Ground-state bootstrap of a soft mode with two components

On the whole of ℝ², with ħ = 1, H = ½(p_x² + p_y²) + V and
  V = 0.5(x² + y²) + (x² + y²)² + 0.5x²y² − 0.25(x + y) + 3(x³ − 3xy²).
Bound the ground energy E₀ on both sides.

Bounds, including derived ones, are rounded outwards (lower ones down, upper ones up). Widths, growth factors and percentages come from the printed numbers, and keep two significant digits.

Expanded, V = x⁴ + 2.5x²y² + y⁴ + 3x³ − 9xy² + 0.5x² + 0.5y² − 0.25x − 0.25y. The partial derivatives of V are
  V_x = 4x³ + 5xy² + 9x² − 9y² + x − 0.25
  V_y = 5x²y + 4y³ − 18xy + y − 0.25
Stationarity, ⟨[H, O]⟩ = 0, gives
  O = xp_x: ⟨p_x²⟩ = 4⟨x⁴⟩ + 5⟨x²y²⟩ + 9⟨x³⟩ − 9⟨xy²⟩ + ⟨x²⟩ − 0.25⟨x⟩
  O = yp_y: ⟨p_y²⟩ = 5⟨x²y²⟩ + 4⟨y⁴⟩ − 18⟨xy²⟩ + ⟨y²⟩ − 0.25⟨y⟩
  O = p_x: 4⟨x³⟩ + 5⟨xy²⟩ + 9⟨x²⟩ − 9⟨y²⟩ + ⟨x⟩ − 0.25 = 0
  O = p_y: 5⟨x²y⟩ + 4⟨y³⟩ − 18⟨xy⟩ + ⟨y⟩ − 0.25 = 0
So E₀ = ⟨ε⟩, with ε = 3x⁴ + 7.5x²y² + 3y⁴ + 7.5x³ − 22.5xy² + x² + y² − 0.375x − 0.375y.

Every state has ⟨O†O⟩ ≥ 0, and the ground state also has ⟨O†[H, O]⟩ ≥ 0, as O cannot lower its energy. For O = ∂_x + W, with a polynomial W, these are ⟨P⟩ ≥ 0 and ⟨N⟩ ≥ 0, where
  P = xV_x + W² − W_x, N = ½V_xx − 2WV_x + 0.5|∇W|², and likewise in the other variables.

From below:
  O = ∂_x + 0.5 + 2.4x − 0.1y + x² − 1.2y²: P₁ = 5x⁴ + 2.6x²y² + 1.44y⁴ + 13.8x³ − 0.2x²y − 14.76xy² + 0.24y³ + 7.76x² − 0.48xy − 1.19y² + 0.15x − 0.1y − 2.15
  O = ∂_y − 0.8 + 0.1x + 2.5y + 0.2x² − 2.4xy + 0.1y²: P₂ = 0.04x⁴ − 0.96x³y + 10.8x²y² − 0.48xy³ + 4.01y⁴ + 0.04x³ + 0.52x²y − 29.98xy² + 0.5y³ − 0.31x² + 4.34xy + 7.09y² + 2.24x − 4.45y − 1.86
  ε − 0.5P₁ − 0.5P₂ = 0.48x⁴ + 0.48x³y + 0.8x²y² + 0.24xy³ + 0.275y⁴ + 0.58x³ − 0.16x²y − 0.13xy² − 0.37y³ − 2.725x² − 1.93xy − 1.95y² − 1.57x + 1.9y + 2.005
This equals −3.2 + vᵀGv, where the positive pivots of G's Gaussian elimination show that it is a sum of squares:
  v = (y², xy, x², y, x, 1), G = [0.275, 0.12, 0.3, −0.185, 0.11, −1.1; 0.12, 0.2, 0.24, −0.175, 0.21, −0.76; 0.3, 0.24, 0.48, −0.29, 0.29, −1.5; −0.185, −0.175, −0.29, 0.25, −0.205, 0.95; 0.11, 0.21, 0.29, −0.205, 0.275, −0.785; −1.1, −0.76, −1.5, 0.95, −0.785, 5.205], pivots ≈ 0.28, 0.15, 0.072, 0.061, 0.015, 0.096
Hence E₀ ≥ −3.2.

From above:
  O = ∂_x + 3.6x + 0.1y: N₃ = −28.8x⁴ − 0.8x³y − 36x²y² − xy³ − 64.8x³ − 1.8x²y + 64.8xy² + 1.8y³ − 1.2x² − 0.2xy + 2.5y² + 10.8x + 0.05y + 6.985
  O = ∂_y + 0.1x + 4.1y: N₄ = −x³y − 41x²y² − 0.8xy³ − 32.8y⁴ + 3.6x²y + 147.6xy² + 2.5x² − 0.2xy − 2.2y² − 8.95x + 2.05y + 8.91
  −ε − 0.115N₃ − 0.104N₄ + 0.013V_x + 0.021V_y = 0.312x⁴ + 0.196x³y + 0.904x²y² + 0.1982xy³ + 0.4112y⁴ + 0.004x³ − 0.0624x²y − 0.2374xy² − 0.123y³ − 1.005x² − 0.3342xy − 1.1757y² + 0.0768x + 0.17705y − 1.738415
This equals −2.8 + vᵀGv:
  v = (y², xy, x², y, x, 1), G = [0.4112, 0.0991, 0.33, −0.0615, −0.036, −0.61; 0.0991, 0.244, 0.098, −0.0827, 0.018, −0.17; 0.33, 0.098, 0.312, −0.0492, 0.002, −0.52; −0.0615, −0.0827, −0.0492, 0.0443, 0.0029, 0.088525; −0.036, 0.018, 0.002, 0.0029, 0.035, 0.0384; −0.61, −0.17, −0.52, 0.088525, 0.0384, 1.061585], pivots ≈ 0.41, 0.22, 0.046, 0.013, 0.010, 0.13
Hence E₀ ≤ 2.8.

Give weight 1 to x and y and weight 2 to each momentum. Both conditions, for all O up to a total weight, and stationarity, for products of two such O, form a semidefinite program in the moments. Its least and greatest ⟨H⟩ bound E₀, and its duals are checked exactly. The width between the bounds is relative to the zero-point energy, E₀ − min V ≈ 5.59.

constraints | free moments | lower | upper | width | seconds
⟨V⟩ with position moments only | 14 | −5.6081 | none | — | 0.01
weight 2, without ⟨O†[H, O]⟩ ≥ 0 | 11 | −2.72 | none | — | 0.02
weight 2 (8 operators) | 17 | −2.72 | 2.60 | 0.95 | 0.03
weight 3 (16 operators) | 35 | −0.35 | 1.43 | 0.32 | 0.09
weight 4 (30 operators) | 52 | −0.040 | 0.84 | 0.16 | 0.4
weight 5 (50 operators) | 85 | −0.02140 | 0.58 | 0.11 | 2
weight 6 (80 operators) | 115 | −0.020672 | 0.003 | 0.0042 | 12
weight 7 (120 operators) | 167 | −0.0206564 | −0.01995 | 1.3×10⁻⁴ | 69

Trial states give E₀ ≤ 0.030 (Hartree product) and E₀ ≤ −0.0206547 (44 oscillator states a variable). The bootstrap's upper bound passes the first at weight 6.

With constraints left out at weight 5, each bound's distance from the opposite end of the best interval, [−0.0206564, −0.0206547], grows by the factor in brackets:

restriction | lower | upper
momenta appear in no product | −0.52 (×670) | 1.67 (×2.8)
no O above weight 2 mixes variables | −0.26 (×320) | 1.23 (×2.1)
⟨O†[H, O]⟩ ≥ 0 only to weight 4, stationarity kept | −0.040 (×26) | 0.84 (×1.4)
⟨O†O⟩ only to weight 4 | −0.0256 (×6.6) | 0.69 (×1.2)
no O of weight 5 acts on y | −0.031 (×14) | 0.78 (×1.3)

The same constraints bound other means. The further columns are uncertified.

mean of | certified at weight 5 | a loose optimum at weight 2, without ⟨O†[H, O]⟩ ≥ 0 | Hartree product state
x | [−1.9, 0.9] | −0.46 | −1.85
y | [−1.1, 1.5] | 0.66 | 0.0047
x² | [0.7, 3.6] | 2.47 | 3.58
y² | [0.07, 2.3] | 1.48 | 0.069
xy | [−0.9, 1.3] | 0.64 | −0.0087
x⁴ | [0.8, 15] | 8.96 | 15.04
p_x² | [1.4, 2.9] | 0.77 | 1.57

The covariance of x and y is in [−3.0, 4.2], which leaves its sign open. A Gaussian with variances 0.15 and 0.068, centred at (−1.9, 0), gives E₀ ≤ 0.084, above the best upper bound by 1.9% of the zero-point energy. The harmonic approximation min V + ½Σω, with min V ≈ −5.608 and ω ≈ 4.09, 7.85, gives 0.362, which is provably too high.